A moment bootstrap for the attractive Hubbard model on the rectangular lattice at n = 1

Spin-½ electrons move on an infinite two-dimensional lattice. The bond vectors, in the lattice basis, are of two types:
  α (chains): (1,0), with t = 1
  β (between chains): (0,1), with t = 0.3
Each site has four bonds.

  H = −Σ_bonds t T_ij + Σ_sites (U/2) q_i²,

with T_ij = Σ_σ (c†_iσ c_jσ + h.c.) and q_i = n_i − 1. Here U = −8. There is n = 1 electron per site, and e is the ground-state energy per site. Which families of operators raise the lower bound on e most?

Bounds on e are rounded outwards (lower ones down, upper ones up). Gaps and percentages come from the rounded bounds.

For any operators O_a, the matrix ⟨O_a† O_b⟩ is positive semidefinite. The expectation values (moments) of a ground state averaged over the symmetries of H, particle–hole included, obey this. So the least energy of all symmetric moments that do, and that have the given density, is a lower bound, which a sum of squares certifies. Sites are named by position, so 10 is the site at (1,0). The equation of motion
  [c↑(11), H] = −[c↑(01) + c↑(21)] − 0.3 [c↑(10) + c↑(12)] − 8(n↓(11) − ½) c↑(11)
suggests which O to try.

Positive density matrices on single bonds, kept throughout, give e ≥ −5.2803. At that optimum the amplitudes g = ⟨c†_i↑ c_j↑⟩ around a site have Σg² = 4 × 0.3963² ≈ 0.628, above Pauli's limit ⟨n↑⟩(1 − ⟨n↑⟩) = 0.500 × 0.500 ≈ 0.250. Operators are taken from windows: those of radius 0 to 2, counted in bonds, around the sites 00 10 20 30 hold 4, 14 and 28 sites. Taking as O every c_i and c†_i in the largest window gives −4.9439. That optimum has Σg² = 2 × 0.266² + 2 × 0.156² ≈ 0.190. The site is empty, spin up, spin down or doubly occupied with probabilities 0.4618, 0.0382, 0.0382 and 0.4618, for which Cauchy–Schwarz allows 0.0382(√0.4618 + √0.4618)² ≈ 0.071, so no state has these moments. Adding b_iσ = (2n_i,−σ − 1)c_iσ gives −4.4599. With windows of radius 0, 1 and 2 this bound is −4.8385, −4.4632 and −4.4599.

Upper bounds come from trial states. Uncorrelated sites, filled at random so as to minimize just the on-site terms, have energy −4. A BCS state (on-site pair amplitudes up to 0.47) gives e ≤ −4.2659. Separate strips holding 3/4 of the bonds, in matrix-product states of bond dimension 120, give e ≤ −4.3326. A gap is the distance from a lower bound to −4.3326, relative to the energy −4 + 4.3326 = 0.3326 gained over the uncorrelated sites.

Each round now tries every remaining family and keeps the best. One-site operators fill the window of radius 2, and the others that of radius 1, which has 19 bonds. Here a pair i, j is a bond; a triple i, j, k is any three connected sites; S is the spin. Adjoints and all spin components are included. The 4-site ρ is the density matrix of the sites 00 01 10 11. A ground state also has ⟨[H, O]⟩ = 0, which is tried for number-conserving O of low degree whose equation needs no new moments. Trials above a size limit were skipped. Each entry is the rise of the rounded lower bound, in percent of the distance 0.1273 from −4.4599 to the upper bound, and 0 stands for anything under 0.05.
family | new moments at first | round 1 | round 2 | round 3 | round 4 | round 5 | round 6
{n_i, n_i², S_i, c†_i c_j} | 207 | 0 | 0 | 0 | 0 | 0 | 0
{c_i c_i, c_i c_j} | 77 | 0 | 0 | 0 | 0 | 0.3 | 0
q_i c_j | 103 | 15.2 | 4.9 | 0.5 | kept | kept | kept
S_i c_j | 138 | 35.2 | kept | kept | kept | kept | kept
c†_i c_j c_j | 102 | 11.2 | 2.0 | 0.4 | 7.2 | kept | kept
S_i S_j | 69 | 0 | 0 | 0 | 0 | 0 | 0
q_i q_j | 27 | 0 | 0 | 0 | 0 | 0 | 0
{c†_i b_j, b†_i b_j} | 374 | 0 | 0 | 0 | 0 | 0 | 0
S_i b_j | 138 | 24.9 | 18.2 | kept | kept | kept | kept
q_i q_j c_k | 748 | 0 | 0 | 0 | not tried | not tried | not tried
c_i c_j c_k | 298 | 0 | 0 | 0 | 0 | 0.5 | 0.5
4-site ρ | 160 | 0 | 0 | 0 | 0.1 | 1.4 | kept
⟨[H, O]⟩ = 0 | 0 | no equations | no equations | no equations | no equations | 0.4 | 0.5
Once q_i c_j is in, the gain from c†_i c_j c_j grows from 0.4% to 7.2%. Once c†_i c_j c_j is in, the gain from 4-site ρ grows from 0.1% to 1.4%. Most of what q_i c_j offered in round 1 is also supplied by S_i c_j. Most of what c†_i c_j c_j offered in round 1 is also supplied by S_i c_j.

In the ladder each row adds to those above it. The last columns are some uncertified means at one optimum. Sums and limits use their unrounded values.
added | moments | largest matrix | seconds for this solve alone | lower bound | gap | q_i² | T_ij on α | T_ij on β | S_i·S_j on α | S_i·S_j on β | Σg² | its Cauchy–Schwarz limit
bonds only | 13 | 4 | <0.1 | −5.2803 | 285% | 0.805 | 1.585 | 1.585 | −0.146 | −0.146 | 0.628 | 0.157
c_i | 27 | 28 | <0.1 | −4.9439 | 184% | 0.924 | 1.063 | 0.623 | −0.057 | −0.033 | 0.190 | 0.071
b_i | 54 | 56 | <0.1 | −4.4599 | 38% | 0.915 | 0.746 | 0.184 | −0.043 | −0.015 | 0.074 | 0.078
S_i c_j | 192 | 94 | 0.2 | −4.4151 | 25% | 0.912 | 0.712 | 0.177 | −0.023 | −0.002 | 0.067 | 0.080
S_i b_j | 426 | 132 | 0.5 | −4.3919 | 18% | 0.912 | 0.693 | 0.173 | −0.028 | −0.002 | 0.064 | 0.080
q_i c_j | 631 | 170 | 1 | −4.3912 | 18% | 0.912 | 0.691 | 0.170 | −0.028 | −0.002 | 0.063 | 0.080
c†_i c_j c_j | 887 | 208 | 2 | −4.3820 | 15% | 0.917 | 0.672 | 0.145 | −0.028 | −0.002 | 0.059 | 0.076
4-site ρ | 1001 | 208 | 3 | −4.3802 | 14% | 0.917 | 0.674 | 0.135 | −0.028 | −0.002 | 0.059 | 0.077
⟨[H, O]⟩ = 0 | 1001 | 208 | 3 | −4.3796 | 14% | 0.916 | 0.678 | 0.131 | −0.028 | −0.002 | 0.060 | 0.077
A spin with four neighbours has Σ_j S_i·S_j ≥ −1.5. In the row 'c_i', a site holds a spin with probability 0.076, which allows −0.114, yet the sum is −0.181. The later rows respect this to 0.01.

From the bound −4.3796 after round 6, leaving out b_i costs 0.0556; c_i costs 0.0551; c†_i c_j c_j costs 0.0115; q_i c_j costs 0.0109; S_i c_j costs 0.0101; 4-site ρ costs 0.0019; S_i b_j costs 0.0016; ⟨[H, O]⟩ = 0 costs 0.0006.

The gap 0.0470 of the best bound splits among the terms of H by the difference of their uncertified means:
term | coefficient per site | mean in the bound | in the best trial state | part of the gap
q_i² | −4 | 0.9156 | 0.9260 | −0.042
T_ij on α bonds | −1 | 0.6780 | 0.6163 | 0.062
T_ij on β bonds | −0.3 | 0.1309 | 0.0418 | 0.027

Result: −4.3796 ≤ e ≤ −4.3326, a gap of 14%. The best mean-field energy found, −4.2659, is too high by 0.0667 to 0.1137.